Delsarte–Yudin bounds for 33 particles on the sphere S² with the double-Gaussian potential exp(−r²) − 0.5 exp(−3r²)

N = 33 classical particles lie on the unit sphere in ℝ³, and r is the chord between two. The energy E sums exp(−r²) − 0.5 exp(−3r²) over all 528 pairs, and E₀ is its minimum. Particles may coincide.

Bounds are rounded outwards (lower ones down, upper ones up). Gaps and the slack on the trial come from the printed bounds.

Write exp(−r²) − 0.5 exp(−3r²) as f(t), with t = x·y = 1 − r²/2. The zonal polynomials of S² are P₁ = t, P₂ = (3t² − 1)/2, P₃ = (5t³ − 3t)/2, P₄ = (35t⁴ − 30t² + 3)/8, P₅ = (63t⁵ − 70t³ + 15t)/8, … By the addition theorem, each structure factor S_k = 1 + (2/33) Σ_pairs P_k(t) is a sum of squares. For h = Σ c_k P_k,
E = 544.5 c₀ − 16.5 h(1) + Σ_pairs (f − h) + 16.5 Σ_(k≥1) c_k S_k,
so E₀ ≥ 544.5 c₀ − 16.5 h(1) if h ≤ f and c₁, c₂, … ≥ 0. Numerically f = 0.204 + 0.291 P₁ + 0.117 P₂ − 0.0115 P₃ − 0.0422 P₄ − 0.0313 P₅ − 0.0162 P₆ + … The negative P₃ term rules out h = f.

Linear programs find h, and interval arithmetic proves h ≤ f. The dual optimum (uncertified) gives a particle w partners at each contact point t, and its first negative S_k shows the least degree worth trying next.
degree | t (w) with w ≥ 0.01 | f(t) | lower bound | next S_k ≤ −0.002 (k ≤ 30) | seconds
1 | −0.031 (32) | 0.126 | 66.5 | S₂ = −15 | 0.08
2 | −1 (4.1), −0.112 (22.3), 1 (5.6) | 0.018, 0.108, 0.5 | 87.041 | S₅ = −1.9 | 0.04
5 | −0.97 (4.5), −0.096 (21.9), 1 (5.5) | 0.019, 0.111, 0.5 | 87.149 | – | 0.05

The best of 300 descents puts the particles on 6 sites, to within r = 0.02: 3 sites holding 6 and 3 sites holding 5. Pairs of sites lie at t = −0.996 (×3), −0.058 (×3), −0.0002 (×6), 0.062 (×3). Its S_k start 0.010, 0.00039, 0.36, 19, 0.20, 4.0. Its verified energy gives 87.149 ≤ E₀ ≤ 87.564. Random positions average 107.58, so the correlation energy (the amount that the upper bound saves) is 20.02. Relative to the correlation energy, the gap is 105% at degree 1, 2.6% at 2 and 2.1% at 5.

A short certificate is exactly
h = 0.17519 + 0.2371 P₁ + 0.0839 P₂ + 0.0038 P₅,
with h ≤ f proved on 10 subintervals. It has h(1) = 0.49999 against f(1) = 0.5, so E₀ ≥ 87.141. Its slack on the trial is 0.423. From unrounded values, the S_k supply 12.6% of that, including S₁ (9.6%) and S₅ (2.9%). The table shares out the rest, assigning the trial's pairs to the nearest local minimum of f − h.
t | P₁, P₂, P₅ | f | h | pairs | share of slack
−0.971 | −0.971, 0.914, −0.607 | 0.01941 | 0.01936 | 90 | 2.2%
−0.096 | −0.096, −0.486, −0.172 | 0.11100 | 0.11098 | 363 | 85.0%
1 | 1, 1, 1 | 0.50000 | 0.49999 | 75 | 0.2%

The same h gives E₀ ≥ 0.087595N² − 0.249995N for every N.
N | lower | trial's sites × occupancy | upper
31 | 76.428 | 1×6 + 5×5 | 76.794
32 | 81.697 | 2×6 + 4×5 | 82.115
33 | 87.141 | 3×6 + 3×5 | 87.564
34 | 92.759 | 4×6 + 2×5 | 93.206
35 | 98.554 | 5×6 + 1×5 | 98.988

Must particles come close? If all pairs have r ≥ r₀, h ≤ f is only needed there, and degree 30 gives E ≥ 87.177 for r₀ = 0.02, E ≥ 87.324 for r₀ = 0.05 and E ≥ 87.946 for r₀ = 0.1. The last exceeds the upper bound, so every ground state has a pair with r < 0.1.